Seven quantum particles joined as a network of 10 bonds: bounds from springs

Seven distinguishable particles of mass 1 move in the two-dimensional continuum at zero total momentum. They are bonded along 12, 15, 16, 23, 34, 36, 45, 46, 57, 67, and H = Σpᵢ²/2mᵢ + Σ_bonds v(r), with ħ = 1. Bound the ground-state energy E for v = −1/r and v = r^(3/2).

Bounds are rounded outwards (lower ones down, upper ones up), and the constants in their formulas in the safe direction. Percentages come from the printed numbers.

If the kinetic energy is at least Σap², with each p conjugate to its bond, then E is at least the sum of the lowest levels e(a) of ap² + v. The naive split divides each particle's 1/2m equally among its bonds. Any springs kr²/2 on the bonds give a split that wastes nothing: if their ground state has ⟨r²⟩ = D on a bond, then a = kD²/2 and p = Σₗ⟨rₗ·r⟩pₗ/⟨r²⟩ (optimized Hall–Post). In the tables D, a and e are rounded down in turn, and sums count each bond of a row. For k = 1 the normal modes' z = ω² solve z⁶ − 20z⁵ + 160z⁴ − 654z³ + 1437z² − 1604z + 707 = 0, and are 1.33, 2.15, 2.68, 3.52, 4.54, 5.78, so Σω = ΣD ≈ 10.67.
bonds | naive a | D | a
12 | 1/6 + 1/4 = 5/12 | 1.139495 | 0.649224
15 | 1/6 + 1/6 = 1/3 | 1.067444 | 0.569718
16 | 1/6 + 1/8 = 7/24 | 1.013389 | 0.513478
23 | 1/4 + 1/6 = 5/12 | 1.141004 | 0.650945
34 | 1/6 + 1/6 = 1/3 | 1.040922 | 0.541759
36 | 1/6 + 1/8 = 7/24 | 0.995968 | 0.495976
45 | 1/6 + 1/6 = 1/3 | 1.063647 | 0.565672
46 | 1/6 + 1/8 = 7/24 | 0.980410 | 0.480601
57 | 1/6 + 1/4 = 5/12 | 1.124513 | 0.632264
67 | 1/8 + 1/4 = 3/8 | 1.100423 | 0.605465

For v = −1/r, scaling gives e(a) = −1/a. The best springs obey k ∝ 1/D^(3/2), solved by iteration (0.05 s) and rounded.
bond | naive e | e at k = 1 | tuned k | D | a | e
12 | −2.400 | −1.541 | 0.63 | 1.3942 | 0.6122 | −1.634
15 | −3.000 | −1.756 | 0.77 | 1.2170 | 0.5702 | −1.754
16 | −3.429 | −1.948 | 0.88 | 1.1141 | 0.5461 | −1.832
23 | −2.400 | −1.537 | 0.63 | 1.3900 | 0.6086 | −1.644
34 | −3.000 | −1.846 | 0.88 | 1.1120 | 0.5440 | −1.839
36 | −3.429 | −2.017 | 0.95 | 1.0566 | 0.5302 | −1.887
45 | −3.000 | −1.768 | 0.8 | 1.1859 | 0.5625 | −1.778
46 | −3.429 | −2.081 | 1 | 1.0220 | 0.5222 | −1.915
57 | −2.400 | −1.582 | 0.66 | 1.3470 | 0.5987 | −1.671
67 | −2.667 | −1.652 | 0.71 | 1.2855 | 0.5866 | −1.705
Summing over bonds gives E ≥ −29.154 (naive), −17.728 (k = 1) and −17.659 (tuned k). Parabolas α + 0.876 kr²/2 that touch v lie above it, so envelope theory gives Σα + Σω ≤ −13.235 + 9.427 × √0.876, and E ≤ −4.411. A Gaussian with variances sD has ⟨H⟩ ≤ 2.3567/s − 11.431/√s, so E ≤ −13.861 at s = 0.17. Write it as exp(−ρ²/4s). Any function of this hyperradius ρ sees at most −0.78557∇² − 37.061/ρ in 12 dimensions, the operator that reproduces those terms, so E ≤ −14.449.
Thus −17.659 ≤ E ≤ −14.449. Relative to the best upper bound, the three splits fall short by 102%, 23% and 22%, and the envelope misses by 69%. Tuning the springs closes 2% of the gap left at k = 1.

For v = r^(3/2), scaling gives e(a) ≥ 1.88446 a^(3/7). The best springs obey k ∝ 1/D^(1/4), solved by iteration (0.05 s) and rounded.
bond | naive e | e at k = 1 | tuned k | D | a | e
12 | 1.294 | 1.565974 | 0.96 | 1.159912 | 0.645790 | 1.562418
15 | 1.176 | 1.480709 | 0.98 | 1.079263 | 0.570756 | 1.481864
16 | 1.111 | 1.416200 | 0.99 | 1.021445 | 0.516458 | 1.419717
23 | 1.294 | 1.567751 | 0.96 | 1.161221 | 0.647248 | 1.563929
34 | 1.176 | 1.449118 | 0.98 | 1.049449 | 0.539658 | 1.446707
36 | 1.111 | 1.395307 | 1 | 1.000964 | 0.500964 | 1.401304
45 | 1.176 | 1.476193 | 0.98 | 1.074422 | 0.565647 | 1.476165
46 | 1.111 | 1.376603 | 1 | 0.984626 | 0.484744 | 1.381677
57 | 1.294 | 1.548309 | 0.96 | 1.144088 | 0.628289 | 1.544129
67 | 1.237 | 1.519835 | 0.97 | 1.115907 | 0.603945 | 1.518198
Summing over bonds gives E ≥ 11.980 (naive), 14.795999 (k = 1) and 14.796108 (tuned k). Parabolas α + 1.6 kr²/2 that touch v lie above it, so envelope theory gives Σα + Σω ≤ 2.206 + 10.545 × √1.6, and E ≤ 15.545. A Gaussian with variances sD has ⟨H⟩ ≤ 2.63624/s + 16.3603 s^(3/4), so E ≤ 14.812 at s = 0.415. Functions of its hyperradius see at most −0.878747∇² + 2.57687 ρ^(3/2) in 12 dimensions, so E ≤ 14.808.
Thus 14.796108 ≤ E ≤ 14.808. Relative to the best upper bound, the three splits fall short by 19%, 0.081% and 0.080%, and the envelope misses by 5.0%. Tuning the springs closes under 1% of the gap left at k = 1.